42 particles with the Coulomb repulsion 1/r in a periodic 2D cell

42 identical classical particles lie in a periodic cell of area 42, which is a square. They and their images interact by v(r) = 1/r, in a uniform neutralizing background. Enclose e₀, the least value of the energy per particle e.

Bounds, including those on the frustration, are rounded outwards (lower ones down, upper ones up) after allowing for numerical error, which can move even a round value. Gaps come from the printed bounds.

The edges are 6.481, 6.481, and the wave exp(2πik·x) with indices (n₁ n₂) has k² = q/42, where q = n₁² + n₂². Take Ewald's split v = s + w with s = erfc(√π r)/r, and let a hat denote the Fourier transform. Then e = b + ½ Σ s(r) + ½ Σ m ŵ(k). The first sum is over a particle's partners and images, averaged over particles, and the second over k ≠ 0, with m = |Σ exp(2πik·x)|²/1764. The constant is b = [−ŝ(0) − w(0)]/2 = −2. Both sums are nonnegative, so e₀ ≥ −2.0001.

A Bravais lattice fits if its reciprocal basis has integer indices with determinant ±42. The best found are:
basis | q | first three r (partners) | ½ Σ s | ½ Σ m ŵ | e, at most
(3 −6) (7 0) | 45, 49 | 1.035 (2), 1.08 (2), 1.113 (2) | 0.020182 | 0.020182 | −1.95963
(2 −6) (7 0) | 40, 49 | 0.976 (2), 1.08 (2), 1.205 (2) | 0.02318003 | 0.02318003 | −1.95363
(5 −4) (3 6) | 41, 45 | 0.988 (2), 1.035 (2), 1.272 (2) | 0.02375 | 0.02375 | −1.95250
(2 6) (6 −3) | 40, 45 | 0.976 (2), 1.035 (2), 1.318 (2) | 0.02476 | 0.02476 | −1.95048
None of 304 numerical descents beats the first.

Following Delsarte and Yudin, move a function g(x) = Σ g_k cos(2πk·x)/42 from the first sum to the second. Both stay nonnegative if g lies below s summed over images and g_k ≥ −ŵ(k), and the bound rises by [g₀ − g(0)]/2. Linear programs find g, and Taylor bounds on boxes prove the inequality. Gaps are relative to the 0.0404 between b and the upper bound. Unused waves have g_k = 0, so their ½ Σ m ŵ is dropped, which is listed for the best trial on the same scale. The relaxed (dual) optimum can give an unused wave an impossible m ≤ −0.002, and the first with k² < 5.5 is named.
q up to | waves | lower bound | gap | dropped | violated | seconds
13 | 44 | −1.9956 | 89% | 50% | m(4 0) = −0.21 | 0.1
26 | 88 | −1.9846 | 62% | 50% | m(5 2) = −0.33 | 0.2
45 | 144 | −1.9808 | 52% | 27% | m(7 3) = −0.059 | 0.2
90 | 292 | −1.96061 | 2.4% | under 0.1% | m(9 4) = −0.33 | 0.6 (second of two passes)
137 | 436 | −1.96010 | 1.2% | under 0.1% | m(12 3) = −0.024 | 1.5
208 | 664 | −1.96007 | 1.1% | under 0.1% | m(14 4) = −0.16 | 1.4
So −1.96007 ≤ e₀ ≤ −1.95963.

Some waves of the best certificate, with m averaged over those related by symmetry (uncertified; 0 means zero within the solvers' tolerance):
indices | number | q | k | ŵ | ŵ + g_k | m, relaxed | m, trial
(1 0) | 4 | 1 | 0.154 | 4.53 | 4.56 | 0 | 0
(1 1) | 4 | 2 | 0.218 | 2.68 | 2.70 | 0 | 0
(2 0) | 4 | 4 | 0.309 | 1.42 | 1.43 | 0 | 0
(5 2) | 8 | 29 | 0.831 | 0.0448 | 0.0225 | 0 | 0
(4 4) | 4 | 32 | 0.873 | 0.0328 | 0.0131 | 0 | 0
(5 3) | 8 | 34 | 0.900 | 0.0268 | 0.00846 | 0 | 0
(6 0) | 4 | 36 | 0.926 | 0.0219 | 0.00518 | 0 | 0
(6 1) | 8 | 37 | 0.939 | 0.0199 | 0.00413 | 0 | 0
(6 2) | 8 | 40 | 0.976 | 0.0148 | 0.0015 | 0 | 0
(5 4) | 8 | 41 | 0.988 | 0.0134 | 0.00093 | 0 | 0
(6 3) | 8 | 45 | 1.035 | 0.00915 | 0 | 0.24 | 0.25
(7 0) | 4 | 49 | 1.080 | 0.00628 | 0 | 0.26 | 0.50
(5 5) | 4 | 50 | 1.091 | 0.00572 | 0 | 0.11 | 0
(7 1) | 8 | 50 | 1.091 | 0.00572 | 0 | 0.13 | 0
(6 4) | 8 | 52 | 1.113 | 0.00475 | 0 | 0.18 | 0.25
(7 2) | 8 | 53 | 1.123 | 0.00433 | 0 | 0.024 | 0
(7 3) | 8 | 58 | 1.175 | 0.00274 | 0.00067 | 0 | 0
(6 5) | 8 | 61 | 1.205 | 0.00209 | 0.0014 | 0 | 0
(8 0) | 4 | 64 | 1.234 | 0.00160 | 0.0014 | 0 | 0
(7 4) | 8 | 65 | 1.244 | 0.00146 | 0.0016 | 0 | 0
Over all waves, and from unrounded values, the trial's ½ Σ (ŵ + g_k) m is under 1% of the gap, and its pairs' s − g is the rest.

The infinite triangular crystal has e = −1.960516. This cell provably frustrates it, by between 0.00044 and 0.00089 per particle.